Choosing N-representability conditions beyond P, Q and G: two C–C π bonds and one lone pair of the anion [C-]#CN=O with its C2–N bond stretched to 1.50 Å

The anion C₂NO⁻ (SMILES [C-]#CN=O, with its heavy atoms numbered from the left), with its C2–N bond stretched from 1.29 to 1.50 Å. It lies in the xy plane. Bond lengths in Å: C1–C2 1.26. We keep 6 electrons in 5 atom-centred combinations of RHF/6-31G* orbitals, and freeze the other 22. They are 1 = sp(C1), 2 = pz(C1), 3 = pz(C2), 4 = p(C1), 5 = p(C2).

H = Σ h_pq E_pq + ½ Σ (pq|rs)(E_pq E_rs − δ_qr E_ps), where E_pq = a_p†a_q + b_p†b_q, and a and b annihilate up and down electrons. Our bounds are for this finite model, defined by these rounded integrals, with h_pq = h_qp, (pq|rs) = (qp|rs) = (rs|pq) and all others zero. All energies are in millihartree.
h11 = −2236, h22 = −2130, h33 = −1883, h44 = −2138, h55 = −1933, h14 = −2, h15 = −2, h23 = −101, h45 = −136
(11|11) = 627, (11|22) = 541, (11|33) = 268, (11|44) = 540, (11|55) = 286, (22|22) = 608, (22|33) = 323, (22|44) = 546, (22|55) = 337, (33|33) = 539, (33|44) = 315, (33|55) = 515, (44|44) = 610, (44|55) = 348, (55|55) = 617
(12|12) = 83, (13|13) = 4, (14|14) = 82, (15|15) = 4, (23|23) = 7, (24|24) = 31, (25|25) = 1, (34|34) = 1, (35|35) = 28, (45|45) = 7
(11|23) = −26, (11|45) = −19, (22|14) = 1, (22|23) = −19, (22|45) = −10, (33|15) = −1, (33|23) = −12, (33|45) = −10, (44|14) = 3, (44|23) = −17, (44|45) = −10, (55|14) = −2, (55|23) = −13, (55|45) = −11
(12|13) = −11, (12|24) = 1, (12|25) = 1, (12|35) = −1, (14|15) = −11, (14|45) = 1, (23|45) = 4, (24|34) = −1, (24|35) = 5, (25|34) = 1, (25|35) = −1

How cheaply can we bound the energy E of the lowest singlet to within 0.3? The variational 2-RDM (two-electron reduced density matrix) lower bound, or bootstrap, is a semidefinite program. Its unknowns are the one- and two-body moments (expectation values), and it minimizes ⟨H⟩ under conditions that the true state meets. The moments that it finds, the minimizer, need not be those of any state. They can be taken real, and averaged over spin rotations and the changes of orbitals' signs that leave H unchanged. We start with the sum rules ⟨N⟩ = 6, ⟨E_pq N⟩ = 6⟨E_pq⟩ and ⟨S²⟩ = 0, and with ⟨O†O⟩ ≥ 0 for every O that removes two electrons (the P condition), adds two (Q) or moves one (G). At each step we try further conditions, going on to larger ones, up to a limit, if none gains much. We shortlist them by their results, and from that list keep the cheapest that meets the target, or else the cheapest that gains at least three quarters as much as the best.

For orbital 1, say, n1 = E11, m1 = 2 − n1, q1 = n1 − 1, S1 is its spin, and z1 and s1 project on zero and single occupation. A configuration lists the number of electrons in each orbital. The upper bound comes from a trial state, here the lowest singlet eigenvector, at −7092.089. Its main configurations, with their weights rounded down, are 21111 30.7%, 20211 26.7%, 21102 15.8%, 20220 8.5%, 20202 6.0%, 21120 4.4%. Numbers are computed in floating point unless they are called proved. Proved bounds are rounded outwards. Unproved energies and gains can be off by 1 in their last digit, as we round them so that they add up. Working uses the printed numbers, an expectation value given without working uses the unrounded moments, and a 0 may be a small number rounded.

Step 1. P, Q and G give −7094.950, which leaves a gap of 2.861. We show a few of the moments, rounded, in units of 10⁻⁵. We mostly pick ones that differ a lot from the trial state's, or that a test below depends on.
moment | meaning | trial state | minimizer
z1 | sp(C1) empty | 824 | 966
S1·S3 | spin correlation of sp(C1) and pz(C2) | 0 | −34
S1·S4 | spin correlation of sp(C1) and p(C1) | 0 | 49
S2·S5 | spin correlation of pz(C1) and p(C2) | −1801 | −2694
S3·S4 | spin correlation of pz(C2) and p(C1) | −1801 | −2641
S4·S5 | spin correlation of p(C1) and p(C2) | −45572 | −46316
E41² | a pair from sp(C1) to p(C1) | −5196 | −6097
Against the trial state, the minimizer changes the terms of H that move no electrons by −5.95. Among the others, it saves most on moving a pair from sp(C1) to p(C1) (−0.74), then two electrons from sp(C1) to p(C1) and p(C2) (−0.27).

Erdahl's T1 condition is ⟨O†O + OO†⟩ ≥ 0 for any sum O of products of three annihilators. The three-body terms cancel. T2 is like T1, but for products of a creator followed by two annihilators. The negative eigenvalues of the whole T1 matrix, over spin orbitals, add up to −4912 in those units, with most weight on products of the orbitals 455 (14%), 122 (11%), 255 (9%) and 445 (7%). Those of T2 add up to −40203, led by 5†12 (4%), 2†45 (4%), 2†34 (4%) and 5†13 (3%).

To find the numbered tests, we scan thousands of simple inequalities at the minimizer, and pick a few that it breaks, favouring short ones with a large estimated gain.

(1) W = S1·S3 − 2 S1·S4 vanishes unless sp(C1) has an unpaired electron. If only orbital 3 has one too, W ≥ −¾, and if only 4 has, W ≥ −½. If both have, W is −¼ in the quartet and ¼ ± ½√7 in the doublets. So, rounding down, W ≥ −(9/8) s1.
⟨(9/8) s1 + S1·S3 − 2 S1·S4⟩ = (9/8)(17) + (−34) − 2(49) ≈ −113, which is impossible. The trial state gives 3.3.

(2) The spin of sp(C1) can't pair fully with pz(C2) and p(C2) at once. They have spin j ≤ 1, and its product with a spin ½ is at least −(j + 1)/2. So S1·(S3 + S5) ≥ −s1.
⟨s1 + S1·S3 + S1·S5⟩ = 17 + (−34) + (−33) = −50, which is impossible. The trial state gives 0.8.

(3) An odd number of electrons in pz(C1), p(C1) and p(C2) leaves a net spin. With Y = q2 − q4 − q5 and T = S2 + S4 + S5, Y + 2Tz is odd, so its square is at least 1, and averaging over rotations gives 3Y² + 4T² ≥ 3.
⟨Y²⟩ = ⟨3 − s2 − s4 − s5 − 2 q2q4 − 2 q2q5 + 2 q4q5⟩ = 300000 − 52650 − 62013 − 62282 − 2(−4959) − 2(5570) + 2(−37641) = 46551
⟨T²⟩ = ⟨¾ s2 + ¾ s4 + ¾ s5 + 2 S2·S4 + 2 S2·S5 + 2 S4·S5⟩ = ¾(52650) + ¾(62013) + ¾(62282) + 2(2398) + 2(−2694) + 2(−46316) ≈ 39485
⟨3Y² + 4T² − 3⟩ = 3(46551) + 4(39485) − 300000 = −2407, which is impossible. The trial state gives 4400.

T2′ extends T2 by letting each of its two squares add its own single annihilators, on any of the same orbitals, to O. Braces limit O to some orbitals. Three sets in braces give the orbitals for each of O's three factors. Doublet or quartet limits O to that spin. We can ask that a few orbitals have a positive reduced density matrix, with only the electron numbers and spins that the other orbitals can complete. Its higher moments are new unknowns, shared with any other condition on those orbitals.
A condition's cost is its number of Lagrange multipliers: one for an equation or inequality, and r(r + 1)/2 for each spin block with r rows, which makes 1000 for P, Q and G. Its least eigenvalue is that of its matrix at the current minimizer, in the moments' units, with a row for each distinct product of operators. Its gain is the rise in the bound when we add it and solve again. A density matrix has a row for each allowed state. Higher moments are chosen to make the least eigenvalue as large as possible, even where kept conditions share them.
To search for good orbitals for a type of condition, we estimate the gains of many choices, solve with up to three of the most promising, and list the best. Other candidates may just take the orbitals of a numbered test. In all we solve with 17 conditions, and list 9.
condition | cost | least eigenvalue | gain
(2) alone | 1 | – | 0.044
doublet T2 on {2,3}†{4,5}{4,5} | 36 | −365 | 0.180
T1 on {1,4,5} | 37 | −287 | 0.136
T2 on {2,3}†{4,5}{4,5} | 39 | −365 | 0.180
quartet T2 on {2,4,5} | 45 | −206 | 0.120
(1) for every choice of orbitals | 60 | – | 0.043
T2′ on {2,3}†{4}{5} | 81 | −228 | 0.043
density matrix of {1,3,5} | 91 | −3.1 | 0.048
density matrix of {2,4,5} | 91 | −45 | 0.354
We keep the density matrix of {2,4,5}, and the gap falls to 2.507.

Step 2. The unit is now 10⁻⁴.
moment | meaning | trial state | minimizer
z1 | sp(C1) empty | 82 | 95
S1·S5 | spin correlation of sp(C1) and p(C2) | 0 | −4
S2·S3 | spin correlation of pz(C1) and pz(C2) | −3838 | −3916
S2·S5 | spin correlation of pz(C1) and p(C2) | −180 | −212
E41² | a pair from sp(C1) to p(C1) | −520 | −599

The negative eigenvalues of T2 add up to −3132, led by 3†12 (4%), 2†34 (4%), 2†45 (4%) and 4†25 (4%).

(4) W = 2 S1·S5 + S1·S3 vanishes unless sp(C1) has an unpaired electron. If only orbital 5 has one too, W ≥ −3/2, and if only 3 has, W ≥ −¾. If both have, W is ¾ in the quartet and −¾ ± ½√3 in the doublets. So, rounding down, W ≥ −(13/8) s1.
⟨(13/8) s1 + 2 S1·S5 + S1·S3⟩ = (13/8)(2) + 2(−4) + (−6) = −10.75, which is impossible. The trial state gives 0.1.

(5) The spin of pz(C1) can couple to sp(C1) only while that holds one electron, and S1·S2 is −¾ in a singlet and ¼ in a triplet. So S1·S2 ≤ ¼ s1.
⟨¼ s1 − S1·S2⟩ = ¼(2) − 5 = −4.5, which is impossible. The trial state gives 0.

We solve with 35 conditions, and list 12. From a long list like this one we also drop some at random, but never the best of all.
condition | cost | least eigenvalue | gain
(5) alone | 1 | – | 0.021
density matrix of {1,2} | 15 | −2.0 | 0.021
T2′ on {1}†{1}{2} | 22 | −5.1 | 0.019
doublet T2 on {2,3}†{4,5}{4,5} | 36 | −16 | 0.103
quartet T2 on {1,2,3} | 45 | −16 | 0.112
(4) for every choice of orbitals | 60 | – | 0.077
T2′ on {1,4} | 81 | −4.3 | 0.021
T2′ on {2,3}†{4,5}{4,5} | 139 | −17 | 0.116
T2 on {1,2,3}†{1,3}{2,3} | 276 | −16 | 0.133
quartet T2 on {2,3,4,5} | 300 | −41 | 0.983
T2′ on {2,3,5} | 606 | −7.6 | 0.355
T2 on {2,3,4}†{4,5}{2,3,4} | 681 | −34 | 0.787
We keep quartet T2 on {2,3,4,5}, and the gap falls to 1.524.

Step 3.
moment | meaning | trial state | minimizer
m1q4 | holes in sp(C1) times excess electrons in p(C1) | 65 | 97
q3q4 | excess electrons in pz(C2) times excess electrons in p(C1) | 567 | 628
q3q5 | excess electrons in pz(C2) times excess electrons in p(C2) | −569 | −640
E21² | a pair from sp(C1) to pz(C1) | −946 | −987
E41² | a pair from sp(C1) to p(C1) | −520 | −540

The negative eigenvalues of T1 add up to −35, led by 124 (13%), 145 (10%), 225 (10%) and 445 (8%). Those of T2 add up to −433, led by 3†23 (4%), 1†12 (4%), 1†23 (3%) and 1†11 (3%).

We solve with 19 conditions, and list 9.
condition | cost | least eigenvalue | gain
doublet T2 on {1,5}†{1}{2,3} | 36 | −2.1 | 0.011
quartet T2 on {1,2,4} | 45 | −0.54 | 0.008
T2′ on {1,5}†{1}{2,3} | 146 | −2.1 | 0.011
T2 on {1}†{1,3,5}{2,3,4} | 189 | −1.6 | 0.011
T1 on {1,2,3,4} | 220 | 1.9 | 0.000
T2 on {2,3,4}†{4,5}{2,3,4} | 681 | 0.01 | 0.000
all of T1 | 875 | −6.2 | 0.073
T2′ on {2,3,4,5}†{2,3}{2,4,5} | 1588 | −3.5 | 0.364
doublet T2 on {1,2,3,4,5}†{4,5}{1,3,4,5} | 1830 | −4.0 | 0.065
The last addition has cut the gain of T2 on {2,3,4}†{4,5}{2,3,4} from 0.787 to 0.000. We keep T2′ on {2,3,4,5}†{2,3}{2,4,5}, and the gap falls to 1.160.

Step 4.
moment | meaning | trial state | minimizer
m1q4 | holes in sp(C1) times excess electrons in p(C1) | 65 | 95
q3q5 | excess electrons in pz(C2) times excess electrons in p(C2) | −569 | −612
S2·S5 | spin correlation of pz(C1) and p(C2) | −180 | −191
E21² | a pair from sp(C1) to pz(C1) | −946 | −972
E41² | a pair from sp(C1) to p(C1) | −520 | −545
Against the trial state, the minimizer changes the terms of H that move no electrons by −2.10. Among the others, it saves most on moving a pair from sp(C1) to pz(C1) (−0.22), then a pair from sp(C1) to p(C1) (−0.20), then a pair from pz(C1) to p(C1) (−0.16).

The negative eigenvalues of T1 add up to −36, led by 445 (15%), 145 (13%), 225 (12%) and 124 (12%). Those of T2 add up to −448, led by 1†23 (4%), 1†12 (4%), 1†45 (4%) and 1†11 (3%).

We solve with 16 conditions, and list 8.
condition | cost | least eigenvalue | gain
density matrices of {1,2,4}, {1,3,4}, {1,4,5} and {3,4,5} | 364 | −0.99 | 0.615
T2 on {1,4,5} | 423 | −2.3 | 0.014
doublet T2 on {1,2,3,5}†{1}{2,3,4,5} | 528 | −3.5 | 0.016
all of T1 | 875 | −9.2 | 0.079
quartet T2 | 1275 | −9.4 | 0.094
T2′ on {2,3,4,5}†{2,5}{2,3,4,5} | 1806 | −3.2 | 0.220
T2′ on {2,3,4,5}†{1,3,4,5}{1,3,4,5} | 3075 | −6.8 | 0.402
T2 on {1,2,3,4,5}†{1,2,4,5}{1,2,4,5} | 3705 | −6.8 | 0.171
We keep the density matrices of {1,2,4}, {1,3,4}, {1,4,5} and {3,4,5}, and the gap falls to 0.545.

Step 5.
moment | meaning | trial state | minimizer
m1 | holes in sp(C1) | 165 | 172
q2q4 | excess electrons in pz(C1) times excess electrons in p(C1) | −564 | −582
q3q5 | excess electrons in pz(C2) times excess electrons in p(C2) | −569 | −594
E42² | a pair from pz(C1) to p(C1) | −112 | −166
E53² | a pair from pz(C2) to p(C2) | −104 | −180

The negative eigenvalues of T2 add up to −322, led by 1†23 (6%), 1†12 (6%), 2†23 (4%) and 3†23 (4%).

We solve with 6 conditions, and list 4.
condition | cost | least eigenvalue | gain
quartet T2 | 1275 | −6.7 | 0.039
T2 on {1,2,3,5} | 2380 | −6.6 | 0.084
T2′ on {2,3,4,5}†{1,3,4,5}{1,3,4,5} | 3075 | −2.8 | 0.151
T2′ on {1,2,3,4,5}†{1,2,3,4}{1,2,3,4} | 4560 | −7.7 | 0.220
We keep T2′ on {1,2,3,4,5}†{1,2,3,4}{1,2,3,4}, and the gap falls to 0.325.

Step 6.
moment | meaning | trial state | minimizer
q2q5 | excess electrons in pz(C1) times excess electrons in p(C2) | 553 | 570
q3q5 | excess electrons in pz(C2) times excess electrons in p(C2) | −569 | −587
S2·S3 | spin correlation of pz(C1) and pz(C2) | −3838 | −3848
E41² | a pair from sp(C1) to p(C1) | −520 | −537
E53² | a pair from pz(C2) to p(C2) | −104 | −125

The negative eigenvalues of T1 add up to −13, led by 455 (31%), 233 (11%), 223 (11%) and 334 (9%). Those of T2 add up to −46, led by 1†23 (7%), 3†23 (6%), 5†55 (4%) and 5†15 (4%).

condition | cost | least eigenvalue | gain
all of T1 | 875 | −4.0 | 0.035
quartet T2 | 1275 | −0.92 | 0.010
T2 on {1,2,3,4,5}†{1,2,3,5}{1,2,3,5} | 3705 | −1.3 | 0.006
We keep all of T1, and the gap falls to 0.290.

These six additions cost 7778, and meet the target. Leaving out each addition in turn would lose 0.014, 0.028, 0.000, 0.547, 0.194 and 0.035. So T2′ on {2,3,4,5}†{2,3}{2,4,5}, the costliest that the target can spare, could now be dropped, which would save 1588 and leave a gap of 0.290. For comparison, P, Q and G would leave 1.620 with all of T1 at a cost of 875, or 0.392 with all of T2′ at a cost of 10455.

For the conditions that we kept, the Lagrange multipliers write H as a constant plus terms with nonnegative expectation values (a sum-of-squares certificate, too long to print). Rounding them and the trial state, checking in exact arithmetic and rounding the result outwards proves −7092.380 ≤ E ≤ −7092.089.
Evaluating the certificate in the trial state shows where the remaining gap is, rounded so as to add up: 0.006 in P, 0.007 in Q, 0.073 in G, 0.001 in the density matrix of {2,4,5}, 0.011 in quartet T2 on {2,3,4,5}, 0.039 in the density matrices of {1,2,4}, {1,3,4}, {1,4,5} and {3,4,5}, 0.122 in T2′ on {1,2,3,4,5}†{1,2,3,4}{1,2,3,4} and 0.031 in all of T1. The other condition has under 0.001.